20 bosons in a double well with repulsion: bounds from sums of squares

20 bosons share two modes, with hopping 2.5 and on-site interaction U = 1. S_z is half the population difference, and a constant is dropped. On the 21 states of S = 10, with [S_x, S_y] = iS_z,
H = S_z² − 5 S_x.
Bound the lowest eigenvalue E.

Bounds are rounded outwards (lower ones down, upper ones up). Gaps and percentages come from the printed numbers, unless stated otherwise.

A coherent state along the unit vector n has ⟨S_x²⟩ = 95 n_x² + 5, so ⟨H⟩ = 95 n_z² − 50 n_x + 5. At n = (1, 0, 0), E ≤ −45.00. At the unrounded minimum the curvatures of ⟨H⟩/S are 5.000 and 24.00, so harmonic fluctuations would lower its −45.000 by (√24.00 − √5.000)²/4, to −46.773 (uncertified). With m the projection on the unrounded best n, the states m = 9 and 8 lie 14.5 and 28.0 above m = 10, and |⟨10|H|8⟩| ≈ 6.89. Mixing m ≥ 8 gives E ≤ −46.604, m ≥ 6 gives E ≤ −46.855, m ≥ 2 gives E ≤ −46.897 and m ≥ −6 gives E ≤ −46.898.

Berezin–Lieb. H is an integral over coherent-state projectors, which resolve the identity, of a function found by S_x → 11 n_x and S_x² → 11·11.5 n_x² − 5.5. So E is at least that function's minimum on the sphere. The function is 126.5 n_z² − 55 n_x − 5.5. Adding 27.83 (n² − 1) and completing squares, E ≥ −5.5 − 27.83 − 27.5²/27.83 ≥ −60.51.

Real squares. Adding 0.24 times the Casimir S_x² + S_y² + S_z² = 110 gives H + 26.4 = 0.24 S_x² + 0.24 S_y² + 1.24 S_z² − 5 S_x. Completing each square, E ≥ −26.4 − 2.5²/0.24 ≥ −52.45. Equality would need the sharp values S_x ≈ 10.4, S_y = 0 and S_z = 0, against ΔS_y ΔS_z ≥ |⟨S_x⟩|/2 ≈ 5.2.

Complex squares are positive too, and bring in the commutators:
A = 0.229 S_x − 2.235, A†A = 0.052441 S_x² − 1.02363 S_x + 4.995225,
B = 1.229 S_z − 0.53 iS_y, B†B = 0.2809 S_y² + 1.510441 S_z² − 0.65137 S_x.
With 0.229 times the Casimir,
H + 25.19 = 0.229 S_x² + 0.229 S_y² + 1.229 S_z² − 5 S_x = A†A/0.229 + B†B/1.229 + r S_y² − 2.235²/0.229,
where r = 0.229 − 0.53²/1.229 ≈ 0.00044 > 0. So E ≥ −25.19 − 2.235²/0.229 ≥ −47.01.

Diagonalization gives E ≤ −46.89811, which is about 1.90 below the best coherent state's −45.000. Gaps are shares of that 1.90. The ground state's unrounded moments give ⟨A†A/0.229⟩ ≈ 0.092, ⟨B†B/1.229⟩ ≈ 0.0084 and ⟨r S_y²⟩ ≈ 0.0048. The harmonic estimate is too high by 6.6%. The best sums of squares of polynomials of degree d in the spin give these bounds, beside the (uncertified) moments of their dual solutions. Each row has its own certificate, which isn't printed, so d = 1 can beat the rounded squares above.
d | operators | E ≥ | gap | ⟨S_x²⟩ | ⟨S_y²⟩ | ⟨S_z²⟩ | ⟨S_x⟩ | time
1 | 4 | −46.99729 | 5.2% | 96.48 | 11.41 | 2.11 | 9.82 | 20 ms
2 | 9 | −46.89814 | 0.0016% | 96.95 | 10.82 | 2.23 | 9.83 | 50 ms
exact | – | −46.89812 | – | 96.95 | 10.82 | 2.23 | 9.83 | –

For other spins, with the linear terms multiplied by S/10, the energy, that scale and each method's gap are below. The row S = 10 uses the figures above, and the others unrounded ones.
S | E ≤ | scale | Berezin–Lieb | real squares | d = 1 | d = 2
5/2 | −2.34 | 0.466 | 812% | 291% | 21% | 0.24%
5 | −10.94 | 0.943 | 748% | 292% | 10% | 0.012%
10 | −46.89 | 1.90 | 716% | 292% | 5.2% | 0.0016%
20 | −193.80 | 3.81 | 701% | 293% | 2.6% | ≤0.01%
40 | −787.62 | 7.63 | 693% | 293% | 1.3% | ≤0.01%